A moment bootstrap for the pair-hopping model on the decorated honeycomb lattice at n = 3/5

Spin-½ electrons move on an infinite two-dimensional lattice with sites A, B, C, D and E in each cell. Each cell's bonds, with the far end's cell offset in brackets, are A–C, B–C, B–D, B–E, D–A(1,0), E–A(0,1). Coordination numbers are 3 for A and B, and 2 for C, D and E.

  H = Σ_bonds [−t T_ij − W P_ij],

with T_ij = Σ_σ (c†_iσ c_jσ + h.c.), n_i = n_i↑ + n_i↓ and P_ij = c†_i↑ c†_i↓ c_j↓ c_j↑ + h.c. Here t = 1 and W = 0.5. There are n = 3/5 electrons per site, or 3 per cell, and e is the ground-state energy per site. Which families of operators raise the lower bound on e most?

Bounds on e are rounded outwards (lower ones down, upper ones up). Gaps and percentages come from the rounded bounds.

For any operators O_a, the matrix ⟨O_a† O_b⟩ is positive semidefinite. The expectation values (moments) of a ground state averaged over the symmetries of H obey this. So the least energy of all symmetric moments that do, and that have the given density, is a lower bound, which a sum of squares certifies. Sites are named by position, so B10 is site B of cell (1,0). The equations of motion
  [c↑(A11), H] = −[c↑(D01) + c↑(E10) + c↑(C11)] − 0.5 c†↓(A11) [c↓(D01) c↑(D01) + c↓(E10) c↑(E10) + c↓(C11) c↑(C11)],
  [c↑(C00), H] = −[c↑(A00) + c↑(B00)] − 0.5 c†↓(C00) [c↓(A00) c↑(A00) + c↓(B00) c↑(B00)]
suggest which O to try.

Positive density matrices on single bonds, kept throughout, give e ≥ −1.6622. At that optimum the amplitudes g = ⟨c†_i↑ c_j↑⟩ around site A have Σg² = 3 × 0.304² ≈ 0.277, above Pauli's limit ⟨n↑⟩(1 − ⟨n↑⟩) = 0.369 × 0.631 ≈ 0.233. Operators are taken from windows: those of radius 0 to 3, counted in bonds, around the sites A00 C00 hold 2, 5, 9 and 15 sites. Taking as O every c_i and c†_i in the largest window gives −1.4646. That optimum has Σg² = 3 × 0.2439² ≈ 0.178. The site is empty, spin up, spin down or doubly occupied with probabilities 0.569, 0.0595, 0.0595 and 0.312, for which Cauchy–Schwarz allows 0.0595(√0.569 + √0.312)² ≈ 0.103, so no state has these moments. Adding b_iσ = (2n_i,−σ − 1)c_iσ gives −1.3120. With windows of radius 0, 1, 2 and 3 this bound is −1.6622, −1.3684, −1.3358 and −1.3120.

Upper bounds come from trial states. Uncorrelated sites, filled at random, have energy 0. A BCS state (on-site pair amplitudes up to 0.06) gives e ≤ −1.2050. Separate strips holding 17/18 of the bonds, in matrix-product states of bond dimension 120, give e ≤ −1.1562. A gap is the distance from a lower bound to −1.2050, relative to the energy 1.2050 gained over the uncorrelated sites.

Each round now tries every remaining family and keeps the best. One-site operators fill the window of radius 3, and the others that of radius 2, which has 8 bonds. Here a pair i, j is a bond; a triple i, j, k is any three connected sites; l is two bonds from i; ñ_i = n_i − 1; S is the spin. Adjoints and all spin components are included. The 4-site ρ is the density matrix of the sites B00 C00 D00 E00. A ground state also has ⟨[H, O]⟩ = 0, which is tried for number-conserving O of low degree whose equation needs no new moments. Each entry is the rise of the rounded lower bound, in percent of the distance 0.1070 from −1.3120 to the upper bound, and 0 stands for anything under 0.05.
family | new moments at first | round 1 | round 2 | round 3 | round 4 | round 5 | round 6
{n_i, n_i², S_i, c†_i c_j} | 152 | 0 | 0.4 | 0.1 | 0 | 0 | 0
{c_i c_i, c_i c_j} | 49 | 7.1 | 4.1 | 4.5 | kept | kept | kept
ñ_i c_j | 97 | 6.4 | 4.8 | 3.7 | 0.9 | kept | kept
S_i c_j | 118 | 4.0 | 5.6 | kept | kept | kept | kept
c†_i c_j c_j | 97 | 38.1 | kept | kept | kept | kept | kept
S_i S_j | 22 | 0 | 0 | 0 | 0 | 0 | 0
ñ_i ñ_j | 10 | 0 | 0 | 0 | 0 | 0 | 0
ñ_i ñ_j c_k | 293 | 0 | 0.1 | 0.1 | 0 | 0.1 | 0.1
c_i c_j c_k | 71 | 0 | 0 | 0 | 0 | 0 | 0
c†_i c_l | 44 | 0 | 0 | 0 | 0 | 0 | 0
S_i c_l | 150 | 0 | 0.4 | 1.2 | 0.6 | 0.7 | kept
S_i S_l | 31 | 0 | 0 | 0 | 0 | 0 | 0
4-site ρ | 195 | 3.4 | 2.9 | 2.0 | 0.1 | 0.2 | 0.2
⟨[H, O]⟩ = 0 | 0 | no equations | 0.2 | 0.3 | 0.3 | 0.3 | 0.2
Once S_i c_j is in, the gain from S_i c_l grows from 0.4% to 1.2%. Most of what ñ_i c_j offered in round 3 is also supplied by {c_i c_i, c_i c_j}.

In the ladder each row adds to those above it. The last columns are some uncertified means at one optimum. Sums and limits use their unrounded values.
added | moments | largest matrix | seconds for this solve alone | lower bound | gap | T_ij | P_ij | S_i·S_j | Σg² | its Cauchy–Schwarz limit
bonds only | 14 | 4 | <0.1 | −1.6622 | 38% | 1.215 | 0.341 | −0.197 | 0.277 | 0.188
c_i | 30 | 15 | <0.1 | −1.4646 | 22% | 0.976 | 0.490 | −0.090 | 0.178 | 0.103
b_i | 69 | 30 | <0.1 | −1.3120 | 8.9% | 0.953 | 0.280 | −0.170 | 0.170 | 0.222
c†_i c_j c_j | 166 | 46 | 0.1 | −1.2712 | 5.5% | 0.951 | 0.217 | −0.098 | 0.169 | 0.226
S_i c_j | 320 | 62 | 0.3 | −1.2652 | 5.0% | 0.953 | 0.203 | −0.080 | 0.170 | 0.229
{c_i c_i, c_i c_j} | 361 | 62 | 0.4 | −1.2604 | 4.6% | 0.958 | 0.185 | −0.083 | 0.172 | 0.230
ñ_i c_j | 530 | 78 | 0.5 | −1.2594 | 4.5% | 0.959 | 0.181 | −0.083 | 0.172 | 0.230
S_i c_l | 842 | 96 | 2 | −1.2587 | 4.5% | 0.959 | 0.179 | −0.082 | 0.173 | 0.231
4-site ρ | 1002 | 96 | 2 | −1.2585 | 4.4% | 0.960 | 0.178 | −0.082 | 0.173 | 0.231
all the others at once | 2039 | 123 | 11 | −1.2579 | 4.4% | 0.960 | 0.176 | −0.082 | 0.173 | 0.231
A spin with three neighbours has Σ_j S_i·S_j ≥ −1.25. In the row 'b_i', site A holds a spin with probability 0.365, which allows −0.456, yet the sum is −0.509. The later rows respect this to 0.01 at that site.

From the bound −1.2585 after round 6, leaving out c_i costs 0.0436; c†_i c_j c_j costs 0.0173; S_i c_j costs 0.0023; b_i costs 0.0022; ñ_i c_j costs 0.0012; {c_i c_i, c_i c_j} costs 0.0009; S_i c_l costs 0.0007; 4-site ρ costs 0.0002.

The gap 0.0529 of the best bound splits among the terms of H by the difference of their uncertified means:
term | coefficient per site | mean in the bound | in the best trial state | part of the gap
T_ij | −1.2 | 0.9600 | 0.9458 | 0.017
P_ij | −0.6 | 0.1765 | 0.1169 | 0.036

Result: −1.2579 ≤ e ≤ −1.2050, a gap of 4.4%.